Closed-form bounds for benzo[ghi]perylene in the Hubbard model

The molecule is C₂₂H₁₂, with the SMILES c1cc2ccc3ccc4ccc5cccc6c(c1)c2c3c4c56. Its 22 carbons, numbered in that order, have one π orbital each, and the 27 bonds are 1–2–…–18, 19–20–21–22, 1–18, 3–19, 6–20, 9–21, 12–22, 16–22 and 17–19. The Hamiltonian is H = −t Σ hᵢⱼ + U Σ nᵢ↑nᵢ↓, where hᵢⱼ = Σσ (c†ᵢσ cⱼσ + h.c.) hops along a bond. Here t = 1 and U = 3, so energies are in units of t.

We bracket E₀, the lowest energy of this finite lattice model with 22 π electrons, from the bond graph and its spectrum. Working figures are rounded, while bounds come from interval arithmetic.

Bounds are rounded outwards (lower ones down, upper ones up), and working figures to the nearest. Gaps and percentages come from the printed bounds, and a percentage after “at least” is rounded down.

The graph is bipartite, with the 11 atoms 1, 3, 5, 7, 9, 11, 13, 15, 17, 20 and 22 on one sublattice and 11 on the other, so by Lieb's theorem the ground state has spin 0. Its adjacency matrix A has no zero eigenvalues, and the eigenvalues are ±x, where y = x² solves y¹¹ − 27y¹⁰ + 309y⁹ − … − 196 = 0. So x = 2.6386, 2.1991, 2.0801, 1.6130, 1.5999, 1.3534, 1.1050, 1 (twice), 0.6843 and 0.4392. Dropping the repulsion gives E₀ ≥ −2Σx ≥ −31.426.

At half filling the repulsion equals 1.5Σ(nᵢ − 1)². Give each atom all of its repulsion and half of each hop. Its d neighbours act as one orbital with hopping √d/2, so that star's lowest energy is 0.75 − √(0.5625 + d). With 12 of degree 2 and 10 of degree 3, E₀ ≥ −12×0.8508 − 10×1.1375 = −21.5846.

Langer and Mattis's bound splits H − 16.5 by spin, into two copies of Tσ + 0.75Σsᵢ(nᵢσ − ½), where Tσ is one spin's hopping and sᵢ = 2nᵢ,−σ − 1 = ±1 is conserved. With s the diagonal matrix of those signs, each is at least −½tr√(A² + 0.5625 − 0.75(As + sA)). Changing sign on one sublattice reverses only the last term, so by concavity it can be dropped:
E₀ ≥ 16.5 − tr√(A² + 0.5625) ≈ 16.5 − 2(2.7431 + 2.3235 + 2.2112 + 1.7788 + 1.7670 + 1.5473 + 1.3355 + 2×1.2500 + 1.0153 + 0.8691) = −19.6816, and the certified bound is E₀ ≥ −19.682.

Counting closed walks avoids the eigenvalues. From tr A² = 54, Jensen's inequality gives E₀ ≥ 16.5 − 22√(27/11 + 0.5625) ≥ −21.714. The graph has 27 bonds, 42 two-bond paths, 67 three-bond paths, 10 three-armed stars and six 6-cycles, so tr A⁴ = 2×27 + 4×42 = 222 and tr A⁶ = 2×27 + 12×42 + 6×67 + 12×10 + 12×6 = 1152. The Gauss rule with these moments of y = x² has nodes at the roots of 164y² − 1113y + 1077, 1.1690 and 5.6176, with weights 15.6425 and 6.3575. It can only overestimate √(y + 0.5625), whose fourth derivative is negative, so E₀ ≥ −19.889, which recovers 90% of the 2.032 that Jensen lost.

For upper bounds, let the two spins fill the negative levels of −A with opposite staggered potentials ±Δ. At Δ = 0.8, with ω = √(x² + Δ²), each eigenvalue ±x contributes −x²/ω to the hopping energy and Δ/ω to the total staggered moment.

x | eigenvalues | ω | x²/ω | Δ/ω
2.6386 | 2 | 2.757 | 2.525 | 0.290
2.1991 | 2 | 2.340 | 2.067 | 0.342
2.0801 | 2 | 2.229 | 1.941 | 0.359
1.6130 | 2 | 1.800 | 1.445 | 0.444
1.5999 | 2 | 1.789 | 1.431 | 0.447
1.3534 | 2 | 1.572 | 1.165 | 0.509
1.1050 | 2 | 1.364 | 0.895 | 0.587
1.0000 | 4 | 1.281 | 0.781 | 0.625
0.6843 | 2 | 1.053 | 0.445 | 0.760
0.4392 | 2 | 0.913 | 0.211 | 0.876

The hopping energy is −27.374, and the moment per atom is m = 0.5331. Each atom's double occupancy is (1 − mᵢ²)/4, and uneven moments only lower the total, so this spin-density wave's repulsion is at most 16.5(1 − m²) ≈ 11.811, and E₀ ≤ −15.562. A self-consistent unrestricted determinant reaches −15.603, with |n↑ − n↓| = 0.60 (2, 13), 0.59 (4, 5, 7, 8, 10, 11, 15, 18), 0.56 (1, 14), 0.47 (16, 17), 0.46 (3, 6, 9, 12, 20, 21) and 0.45 (19, 22) on the atoms in brackets.

The free determinant Φ can also be mixed with Σ(nᵢ↑ − ½)(nᵢ↓ − ½)Φ. Φ's bond orders pᵢⱼ = (sign A)ᵢⱼ are 0.688 (1–2), 0.649 (1–18), 0.579 (2–3), 0.513 (3–4), 0.530 (3–19), 0.765 (4–5), 0.519 (5–6), 0.550 (6–7), 0.545 (6–20), 0.734 (7–8), 0.627 (15–16), 0.427 (16–17), 0.537 (16–22), 0.516 (19–20) and 0.519 (20–21) up to symmetry. Before rounding, they have Σp⁴ = 3.5970 over all pairs and Σp³ = 5.6719 over bonds. By Wick's theorem the new state has norm² v = (22 + 2×3.5970)/16 = 1.8246, and lies (31.4252 + 2×5.6719)/(4v) = 5.8601 above Φ. This two-state mixture has about −14.9252 + 2.93005 − √(2.93005² + 9v), and gives E₀ ≤ −16.995.

A product of singlets puts the six-electron ground state on the hexagons {1, 2, 3, 17, 18, 19}, {6, 7, 8, 9, 20, 21} and {12, 13, 14, 15, 16, 22} (at most −4.4333 each) and the two-electron one on 4–5 and 10–11 (1.5 − √6.25 = −1.0000 each). The other seven bonds average to zero, so E₀ ≤ −15.299.

With the two-state mixture, −19.682 ≤ E₀ ≤ −16.995, a gap of 16% of that state's binding energy from separate atoms. A matrix-product state of bond dimension 200 reaches −17.963, so at least 36% of that gap is on the upper side. Redoing the closed-form constructions at other U, with Δ retuned (to 0, the free determinant, for U ≤ 2), gives:

U | E₀ ≥ | ≤ spin-density wave | ≤ two-state mixture | ≤ product of singlets | gap to the best of these
0.5 | −28.830 | −28.675 | −28.751 | −25.356 | 0.27%
1 | −26.530 | −25.925 | −26.221 | −22.926 | 1.2%
2 | −22.700 | −20.425 | −21.480 | −18.700 | 5.7%
4 | −17.271 | −12.345 | −12.641 | −12.662 | 36%
8 | −11.267 | −6.584 | 4.309 | −7.088 | 59%
16 | −6.375 | −3.353 | 37.695 | −3.673 | 74%